The zero-point energy of springs on an infinite decorated chain of three sites per cell

Each site has a position x and a momentum p = −i∂/∂x. H is the sum of h over all shifts of the site numbers by multiples of 3. Enclose the ground-state energy per cell, e₀, for
  (a) 2h = p₁² + p₂² + p₃² + x₁² + x₂² + x₃² + 2(x₁ − x₂)² + 2(x₂ − x₃)² + 2(x₂ − x₅)² + 2(x₃ − x₆)²
  (b) 2h = p₁² + p₂² + p₃² + x₁² + x₂² + x₃² + 4(x₁ − x₂)² + 4(x₂ − x₃)² + (x₂ − x₅)² + 4(x₃ − x₆)²

Bounds are rounded outwards (lower ones down, upper ones up), and the rounded matrix W has its diagonal lowered where the proof needs it. Percentages come from the rounded numbers as printed.

(a) The potential is xᵀKx/2, with K = {K₁₁ = 3, K₁₂ = −2, K₂₂ = 9, K₂₃ = −2, K₂₅ = −2, K₃₃ = 7, K₃₆ = −2}, symmetric and periodic, with traces taken per cell. Dropping the springs gives e₀ ≥ 3/2 = 1.5, and a product of Gaussians gives e₀ ≤ ½Σ√Kᵢᵢ = 3/2 + √3/2 + √7/2 ≤ 3.6890. The exact answer is ½ tr √K, so let W be a rounded, symmetric √K. With A = ∇ + Wx and R = K − W², 2H = A†·A + ΣWᵢᵢ + xᵀRx. If R is diagonally dominant then R ⪰ 0, and ½ tr W is a lower bound. The energy of the state exp(−xᵀWx/2) exceeds that by ¼ tr(RW⁻¹), which is at most (tr R)/(4w) if W ⪰ w > 0.

Keeping only the diagonal and the bonds, take W = {W₁₁ = 1.3, W₁₂ = −0.4, W₂₂ = 2.5, W₂₃ = −0.4, W₂₅ = −0.4, W₃₃ = 2.1, W₃₆ = −0.4}.
Then R = {R₁₁ = 1.15, R₁₂ = −0.48, R₁₃ = −0.16, R₁₅ = −0.16, R₂₂ = 2.11, R₂₃ = −0.16, R₂₄ = −0.16, R₂₆ = −0.32, R₂₈ = −0.16, R₃₃ = 2.11, R₃₅ = −0.32, R₃₆ = −0.32, R₃₉ = −0.16}, whose diagonal dominates by 0.19, 0.19, 0.19. So e₀ ≥ 2.95. Gershgorin's discs give w = 0.9, and e₀ ≤ 2.95 + 5.37/(4·0.9) = 533/120 ≤ 4.4417, which does not improve on the earlier upper bound.

Keeping only the entries with |i − j| ≤ 6, take W = {W₁₁ = 1.54, W₁₂ = −0.44, W₁₃ = −0.04, W₁₄ = −0.02, W₁₅ = −0.04, W₁₆ = −0.02, W₂₂ = 2.72, W₂₃ = −0.38, W₂₄ = −0.04, W₂₅ = −0.36, W₂₆ = −0.06, W₂₈ = −0.02, W₃₃ = 2.36, W₃₄ = −0.02, W₃₅ = −0.06, W₃₆ = −0.4, W₃₈ = −0.02, W₃₉ = −0.04}.
Then R = {R₁₁ = 0.4284, R₁₂ = −0.1736, R₁₃ = −0.0328, R₁₄ = 0.0248, R₁₅ = −0.008, R₁₆ = 0.0188, R₁₇ = −0.0024, R₁₈ = −0.026, R₁₉ = −0.0124, R₁,₁₁ = −0.0012, R₁,₁₂ = −0.0008, R₂₂ = 0.9928, R₂₃ = −0.1812, R₂₄ = −0.0076, R₂₅ = −0.138, R₂₆ = 0.002, R₂₇ = −0.0252, R₂₈ = −0.0336, R₂₉ = −0.0692, R₂,₁₀ = −0.0008, R₂,₁₁ = −0.0156, R₂,₁₂ = −0.0036, R₂,₁₄ = −0.0004, R₃₃ = 0.9528, R₃₄ = 0.018, R₃₅ = −0.0132, R₃₆ = −0.1924, R₃₇ = −0.0212, R₃₈ = 0.0324, R₃₉ = 0.0172, R₃,₁₀ = −0.0016, R₃,₁₁ = −0.0188, R₃,₁₂ = −0.0332, R₃,₁₄ = −0.0012, R₃,₁₅ = −0.0016}, whose diagonal dominates by 0.026, 0.0536, 0.0368. So e₀ ≥ 3.31. Gershgorin's discs give w = 0.88, and e₀ ≤ 3.31 + 2.374/(4·0.88) ≤ 3.9845, which does not improve on the earlier upper bound.

Hence 3.31 ≤ e₀ ≤ 3.6890, a gap of 17% of the upper bound on what the springs add (3.689 − 1.5 = 2.189). Numerically (uncertified) e₀ ≈ 3.5571, so the lower bound has 65% of the slack.

(b) Now K = {K₁₁ = 5, K₁₂ = −4, K₂₂ = 11, K₂₃ = −4, K₂₅ = −1, K₃₃ = 13, K₃₆ = −4}. Without springs, e₀ ≥ 3/2 = 1.5, and a product of Gaussians gives e₀ ≤ ½Σ√Kᵢᵢ = √5/2 + √11/2 + √13/2 ≤ 4.5792.

Keeping only the diagonal and the bonds, take W = {W₁₁ = 1.7, W₁₂ = −0.8, W₂₂ = 2.6, W₂₃ = −0.6, W₂₅ = −0.2, W₃₃ = 2.7, W₃₆ = −0.6}.
Then R = {R₁₁ = 1.47, R₁₂ = −0.56, R₁₃ = −0.48, R₁₅ = −0.16, R₂₂ = 3.16, R₂₃ = −0.82, R₂₄ = −0.16, R₂₅ = 0.04, R₂₆ = −0.48, R₂₈ = −0.04, R₃₃ = 4.63, R₃₅ = −0.48, R₃₆ = −0.76, R₃₉ = −0.36}, whose diagonal dominates by 0.11, 0.34, 0.13. So e₀ ≥ 3.5. Gershgorin's discs give w = 0.8, and e₀ ≤ 3.5 + 9.26/(4·0.8) = 1023/160 ≤ 6.3938, which does not improve on the earlier upper bound.

Keeping only the entries with |i − j| ≤ 6, take W = {W₁₁ = 1.94, W₁₂ = −0.78, W₁₃ = −0.1, W₁₄ = −0.02, W₁₅ = −0.04, W₁₆ = −0.02, W₂₂ = 2.94, W₂₃ = −0.64, W₂₄ = −0.04, W₂₅ = −0.18, W₂₆ = −0.08, W₂₈ = −0.02, W₃₃ = 3.26, W₃₄ = −0.02, W₃₅ = −0.08, W₃₆ = −0.62, W₃₈ = −0.02, W₃₉ = −0.06}.
Then R = {R₁₁ = 0.6132, R₁₂ = −0.2768, R₁₃ = −0.0112, R₁₄ = 0.0112, R₁₅ = 0.0172, R₁₆ = −0.0492, R₁₇ = −0.0024, R₁₈ = −0.0272, R₁₉ = −0.022, R₁,₁₁ = −0.0012, R₁,₁₂ = −0.0012, R₂₂ = 1.2564, R₂₃ = −0.2412, R₂₄ = 0.0176, R₂₅ = −0.1152, R₂₆ = −0.042, R₂₇ = −0.0252, R₂₈ = 0.0644, R₂₉ = −0.116, R₂,₁₀ = −0.0008, R₂,₁₁ = −0.0088, R₂,₁₂ = −0.0064, R₂,₁₄ = −0.0004, R₃₃ = 1.1628, R₃₄ = −0.05, R₃₅ = −0.058, R₃₆ = −0.14, R₃₇ = −0.0376, R₃₈ = 0.008, R₃₉ = −0.0128, R₃,₁₀ = −0.002, R₃,₁₁ = −0.0224, R₃,₁₂ = −0.076, R₃,₁₄ = −0.0016, R₃,₁₅ = −0.0036}, whose diagonal dominates by 0.0468, 0.0172, 0.0292. So e₀ ≥ 4.07. Gershgorin's discs give w = 0.86, and e₀ ≤ 4.07 + 3.0324/(4·0.86) ≤ 4.9516, which does not improve on the earlier upper bound.

Hence 4.07 ≤ e₀ ≤ 4.5792, a gap of 17% of the upper bound on what the springs add (4.5792 − 1.5 = 3.0792). Numerically e₀ ≈ 4.3370, so the lower bound has 52% of the slack.